A strict-correlation bound on the ground state of three electrons hopping on 11 sites in a row

A finite lattice model has three spin-polarized electrons, at most one per site. The sites are at A 0, B 1, C 2, D 3, E 4, F 5, G 6, H 7, J 8, K 9, L 10. The Coulomb pair energy 100/r is rounded to w = 100, 50, 33, 25, 20, 17, 14, 13, 11, 10 at distances r = 1, 2, 3, 4, 5, 6, 7, 8, 9, 10. A uniform field, adding 10 per unit of the first coordinate, gives the rounded site energies v = A 0, B 10, C 20, D 30, E 40, F 50, G 60, H 70, J 80, K 90, L 100. With n_i counting the particles on site i, the Hamiltonian is Ĥ = T + Σ v_i n_i + W, where W is the total repulsion and T hops with amplitude −t = −15 along the bonds AB, BC, CD, DE, EF, FG, GH, HJ, JK, KL. E₀ is its lowest eigenvalue.

Bounds are rounded outwards (lower ones down, upper ones up). Gaps come from the printed numbers.

The pair energies are
    B   C   D   E   F   G   H   J   K   L
A 100  50  33  25  20  17  14  13  11  10
B     100  50  33  25  20  17  14  13  11
C         100  50  33  25  20  17  14  13
D             100  50  33  25  20  17  14
E                 100  50  33  25  20  17
F                     100  50  33  25  20
G                         100  50  33  25
H                             100  50  33
J                                 100  50
K                                     100

Upper bounds. Without hopping, a best configuration (list of occupied sites) is ACG, with repulsion 50 + 17 + 25 = 92 and site energy 80, so E₀ ≤ 172. A trial vector from diagonalizing 165 states gives E₀ ≤ 121.54, with ⟨n⟩ = A 0.86, B 0.15, C 0.27, D 0.50, E 0.20, F 0.08, G 0.23, H 0.36, J 0.25, K 0.09, L 0.01. Gaps are relative to the 50.46 that hopping gains.

Lower bounds. For any potential u, Ĥ = (T + Σ (v_i + u_i) n_i) + (W − Σ u_i n_i). The first part describes free fermions, and is at least the sum of its lowest filled levels, which are rounded down here. The second is classical, and is at least its minimum over the 165 configurations.
1. Take u = 0. The filled levels sum to −14.01 + 4.11 + 17.96 = 8.06. The classical minimum is 50, at AFL. So E₀ ≥ 58.06 (gap 126%).
2. Take u = −v, which leaves bare hopping. The filled levels sum to −28.98 − 25.99 − 21.22 = −76.19. The classical minimum is 92 + 80 = 172, at ACG (tied with ADH). So E₀ ≥ 95.81 (gap 51%).
3. Take the mean field of the trial occupations, Σ_{j≠i} w_ij ⟨n_j⟩, rounded and shifted: u = (0, 97, 74, 45, 65, 62, 46, 31, 28, 16, 0). The filled levels sum to −2.11 + 61.22 + 77.59 = 136.70. The classical minimum is 72 − 190 = −118, at BEJ. So E₀ ≥ 18.70 (gap 204%).
4. Maximize over u, which is Kohn–Sham theory with the strictly correlated functional, and round: u = (62, 74, 59, 50, 45, 40, 29, 18, 11, 5, 0). The filled levels sum to 50.85 + 58.06 + 63.32 = 172.23. The classical minimum is 103 − 161 = −58, at ACF (tied with ACG, ADG, ADH, BEJ, BEK, BEL and BFL). So E₀ ≥ 114.23 (gap 14%).

Before u is rounded, mixtures of the free ground states and of the classical minima share one density, A 0.74, B 0.26, C 0.33, D 0.41, E 0.25, F 0.18, G 0.26, H 0.31, J 0.19, K 0.06, L 0.01 (uncertified). The determinant of the filled levels is itself a trial state, with energy at most 127.7. The gap of 7.31 has two sources: the trial vector lies 2.68 above step 4's sum of levels and 4.63 above its classical minimum. Eight of the vector's likeliest configurations are
configuration | repulsion W | Σu | W − Σu above its minimum | probability
ADH | 33 + 14 + 25 = 72 | 130 | 0 | 0.157
ADG | 33 + 17 + 33 = 83 | 141 | 0 | 0.102
ADJ | 33 + 13 + 20 = 66 | 123 | 1 | 0.101
ACH | 50 + 14 + 20 = 84 | 139 | 3 | 0.086
ACG | 50 + 17 + 25 = 92 | 150 | 0 | 0.073
AEH | 25 + 14 + 33 = 72 | 125 | 5 | 0.057
AEJ | 25 + 13 + 25 = 63 | 118 | 3 | 0.048
ACJ | 50 + 13 + 17 = 80 | 132 | 6 | 0.046

Changing the hopping, with u optimized anew and each gap relative to that hopping's gain:
t | E₀ ≥, with u = 0 | E₀ ≥, best u | E₀ ≤ | gap
2 | 79.6 | 166.59 | 167.71 | 26%
5 | 77.5 | 156.13 | 158.72 | 20%
15 | 58.0 | 114.23 | 121.54 | 14%
20 | 42.6 | 91.91 | 100.58 | 12%
50 | −81.1 | −49.29 | −37.78 | 5.5%
200 | −822.6 | −798.75 | −784.55 | 1.5%